Concavity between exact solutions for a quadratic-plus-sextic potential in five dimensions

(a) A particle in five dimensions has H = −∇² + V with V = r⁶/4 − 4r² (ħ²/2m = 1). E₀ is its lowest energy. Enclose E₀ using nearby potentials whose lowest states are known in closed form.
(b) A particle in five dimensions has H = −∇² + V with V = r⁶/4 − 5r² (ħ²/2m = 1). E₀ is its lowest energy with angular momentum ℓ = 1. The rest is as in (a).
(c) A particle in five dimensions has H = −∇² + V with V = r⁶/4 − 6r² (ħ²/2m = 1). E₀ is its lowest energy with angular momentum ℓ = 2. The rest is as in (a).

Bounds, including those on roots, are rounded outwards (lower ones down, upper ones up). Gaps and percentages come from the rounded numbers as printed.

(a) The ground state has no node, so work among radial states. Here ∇²ψ = ψ″ + 4ψ′/r, with weight r⁴.

Let λ be the coefficient of r² in V, here −4. The lowest level E(λ) is a minimum of linear functions, so it is concave. With φ = e^(−r⁴/8),
  Hφ = [(λ + 7/2)r²]φ
  H(r²φ) = [(λ + 11/2)r⁴ − 10]φ
  H(r⁴φ) = [(λ + 15/2)r⁶ − 28r²]φ
At λ = −2N − 7/2, H keeps polynomials of degree N in r², times φ. The N + 1 eigenfunctions so found have at most N nodes, so they are the lowest.

N = 0, λ = −7/2: E = 0.

N = 1, λ = −11/2: the matrix [[0, −10], [−2, 0]] has the characteristic polynomial E² − 20, with lowest root −2√5, between −4.4722 and −4.4721.

N = 2, λ = −15/2: the matrix [[0, −10, 0], [−4, 0, −28], [0, −2, 0]] has the characteristic polynomial E(E² − 96), with lowest root −4√6, between −9.798 and −9.7979.

The chord from N = 0 to 1 lies under the curve, so E₀ ≥ (1/4)(−4.4722) ≥ −1.1181. The chord from N = 2 to 1, continued, lies over it: E₀ ≤ (7/4)(−4.4721) − (3/4)(−9.798) ≤ −0.4776.

A trial state does better. Take ψ = φ = r² e^(−r²), so that ψ′/φ = 2/r − 2r. Averaging over the normalized φ², ⟨rⁿ⁺²⟩/⟨rⁿ⟩ = (n + 9)/4, so ⟨1/r²⟩ = 4/7, ⟨r²⟩ = 9/4 and ⟨r⁶⟩ = 1287/64. Then
  kinetic = ⟨4r² − 8 + 4/r²⟩ = 9 − 8 + 16/7 = 23/7
  potential = ⟨r⁶/4 − 4r²⟩ = 1287/256 − 9 = −1017/256
and E₀ ≤ 23/7 − 1017/256 = −1231/1792 < −0.6869.

So −1.1181 ≤ E₀ ≤ −0.6869, a gap of 8.4% of the zero-point energy (5.12). Numerically (uncertified) E₀ ≈ −1.03941. On the same scale the lower bound misses it by 1.5%, and the upper bounds −0.4776 and −0.6869 by 11% and 6.9%.

(b) Writing ψ = rYf(r), with Y a spherical harmonic, makes f a radial function in 7 dimensions, with ∇²f = f″ + 6f′/r and weight r⁶.

Let λ be the coefficient of r² in V, here −5. With φ = e^(−r⁴/8),
  Hφ = [(λ + 9/2)r²]φ
  H(r²φ) = [(λ + 13/2)r⁴ − 14]φ
  H(r⁴φ) = [(λ + 17/2)r⁶ − 36r²]φ
At λ = −2N − 9/2, H keeps polynomials of degree N in r², times φ.

N = 0, λ = −9/2: E = 0.

N = 1, λ = −13/2: the matrix [[0, −14], [−2, 0]] has the characteristic polynomial E² − 28, with lowest root −2√7, between −5.2916 and −5.2915.

N = 2, λ = −17/2: the matrix [[0, −14, 0], [−4, 0, −36], [0, −2, 0]] has the characteristic polynomial E(E² − 128), with lowest root −8√2, between −11.3138 and −11.3137.

The chord from N = 0 to 1 lies under the curve, so E₀ ≥ (1/4)(−5.2916) ≥ −1.3229. The chord from N = 2 to 1, continued, lies over it: E₀ ≤ (7/4)(−5.2915) − (3/4)(−11.3138) ≤ −0.7747.

A trial state does better. Take f = φ = r⁴ e^(−3r²/2), so that f′/φ = 4/r − 3r. Averaging over the normalized φ², ⟨rⁿ⁺²⟩/⟨rⁿ⟩ = (n + 15)/6, so ⟨1/r²⟩ = 6/13, ⟨r²⟩ = 5/2 and ⟨r⁶⟩ = 1615/72. Then
  kinetic = ⟨9r² − 24 + 16/r²⟩ = 45/2 − 24 + 96/13 = 153/26
  potential = ⟨r⁶/4 − 5r²⟩ = 1615/288 − 25/2 = −1985/288
and E₀ ≤ 153/26 − 1985/288 = −3773/3744 < −1.0077.

So −1.3229 ≤ E₀ ≤ −1.0077, a gap of 4.3% of the height above the bottom of the well (7.35). Numerically (uncertified) E₀ ≈ −1.25504. On the same scale the lower bound misses it by 0.92%, and the upper bounds −0.7747 and −1.0077 by 6.5% and 3.4%.

(c) Writing ψ = r²Yf(r), with Y a spherical harmonic, makes f a radial function in 9 dimensions, with ∇²f = f″ + 8f′/r and weight r⁸.

Let λ be the coefficient of r² in V, here −6. With φ = e^(−r⁴/8),
  Hφ = [(λ + 11/2)r²]φ
  H(r²φ) = [(λ + 15/2)r⁴ − 18]φ
  H(r⁴φ) = [(λ + 19/2)r⁶ − 44r²]φ
At λ = −2N − 11/2, H keeps polynomials of degree N in r², times φ.

N = 0, λ = −11/2: E = 0.

N = 1, λ = −15/2: the matrix [[0, −18], [−2, 0]] has the characteristic polynomial (E − 6)(E + 6), with lowest root −6.

N = 2, λ = −19/2: the matrix [[0, −18, 0], [−4, 0, −44], [0, −2, 0]] has the characteristic polynomial E(E² − 160), with lowest root −4√10, between −12.6492 and −12.6491.

The chord from N = 0 to 1 lies under the curve, so E₀ ≥ (1/4)(−6) ≥ −1.5. The chord from N = 2 to 1, continued, lies over it: E₀ ≤ (7/4)(−6) − (3/4)(−12.6492) ≤ −1.0131.

A trial state does better. Take f = φ = r⁴ e^(−3r²/2), so that f′/φ = 4/r − 3r. Averaging over the normalized φ², ⟨rⁿ⁺²⟩/⟨rⁿ⟩ = (n + 17)/6, so ⟨1/r²⟩ = 2/5, ⟨r²⟩ = 17/6 and ⟨r⁶⟩ = 2261/72. Then
  kinetic = ⟨9r² − 24 + 16/r²⟩ = 51/2 − 24 + 32/5 = 79/10
  potential = ⟨r⁶/4 − 6r²⟩ = 2261/288 − 17 = −2635/288
and E₀ ≤ 79/10 − 2635/288 = −1799/1440 < −1.2493.

So −1.5000 ≤ E₀ ≤ −1.2493, a gap of 2.5% of the height above the bottom of the well (9.87). Numerically (uncertified) E₀ ≈ −1.43952. On the same scale the lower bound misses it by 0.61%, and the upper bounds −1.0131 and −1.2493 by 4.3% and 1.9%.